Stretching zero-point energy of PBr₂

Consider the 2 bonds of PBr₂, leaving out all other motion: 1 and 2 are P–Br (2.228 Å, a = 1.47 Å⁻¹). With Δrᵢ a bond's extension and aᵢ its Morse parameter, let xᵢ = aᵢΔrᵢ ∈ ℝ, pᵢ = −i∂/∂xᵢ and yᵢ = 1 − exp(−xᵢ). Wilson's kinetic matrix and B3LYP/def2-TZVPP force constants, rounded and without couplings under 0.4%, give symmetric matrices g and f. In cm⁻¹, H = p·gp + y·fy, with

p·gp = 1.64(p₁² + p₂²) − 0.57p₁p₂,
y·fy = 23400(y₁² + y₂²) + 6500y₁y₂.

Bound its lowest eigenvalue E. All claims are about this model, not about experiment.

Bounds, including any figure marked "at least" or "at most", are rounded outwards (lower ones down, upper ones up); within lower bounds, ε and d·η/2 are rounded up, and the bonds' energies down, while the full N is shrunk slightly. The percentages below come from the printed numbers.

Uncoupled, each bond would be a Morse oscillator with energy √(gᵢᵢfᵢᵢ) − gᵢᵢ/4, in all 2·195.488 = 390.976. Since |2gᵢⱼpᵢpⱼ| ≤ ε(gᵢᵢpᵢ² + gⱼⱼpⱼ²) for ε = |gᵢⱼ|/√(gᵢᵢgⱼⱼ), and likewise for f, paying for the cross terms leaves the shares (0.826, 0.826) of the gᵢᵢ and (0.861, 0.861) of the fᵢᵢ. So E ≥ 2·164.86 = 329.72, and with one quantum in bond 1 the next level is at least 657.42.

Completing a square with any vector field F(x) gives p·gp ≥ div F − F·g⁻¹F. Take F = N(y − η) for a matrix N with diagonal d, so that div F = Σdᵢ(1 − yᵢ), and put η = f⁻¹d/2. What remains is a quadratic form, and

E ≥ tr N − d·η/2 whenever f − Nᵀg⁻¹N ⪰ 0.

For N = diag(190, 190) that matrix has the pivots 702, 15.8, and E ≥ 380 − 0.68. The choice N = √(gf) makes the matrix vanish. Its trace is half the sum of the harmonic frequencies 380.1, 393.9, which before their rounding is at least 386.9768. It has d = (193.49, 193.49) and η = (0.00363, 0.00363), whose unrounded values give d·η/2 ≤ 0.7024. A rounded version that passes the test exactly is N = [193.48, −3.46; −3.46, 193.48], which gives 386.257.

From above, take the product of exp(−bᵢ(1 − mᵢ)xᵢ + bᵢyᵢ), with b = (119.4, 119.4) and means ⟨y⟩ = m = (0.00368, 0.00368). Its energy is 195.10 (kinetic) + 195.26 (variances) + 0.72 (m·fm). Ritz's method multiplies it by polynomials in y. Each distance below is to the best opposite bound, 386.28209 or 386.28236, relative to the anharmonic correction 0.7024.

method | bound | distance | time
N diagonal | ≥ 379.32 | 991% | 20 ms
N full (4 entries) | ≥ 386.2744 | 1.1% | 2 ms
degree 0 (1 function) | ≤ 391.1 | 686% | 20 ms
degree 2 (6 functions) | ≤ 386.355 | 10% | 10 ms
degree 4 (15 functions) | ≤ 386.2838 | 0.24% | 10 ms
degree 6 (28 functions) | ≤ 386.28236 | 0.038% | 10 ms

Temple's inequality, with the variance 0.07022 at degree 6 and the next level's bound 657.42, gives E ≥ 386.28209. That beats the full N. So 386.28209 ≤ E ≤ 386.28236 for PBr₂, and the uncoupled value is too high by at least 4.6.

Relative to the diagonal, bonds 1 and 2 are coupled by −0.174 in g and 0.139 in f, and their y's have correlation −0.156 in the Ritz state. Ignoring it costs at most 7.0 from below (N diagonal) and at most 4.9 from above (a product).

Gaps and ratios use the printed bounds unless stated. Intermediate decimals and uncertified values are each rounded from full precision. The final lower bound is from Temple's inequality. The rounded N that is printed proves less.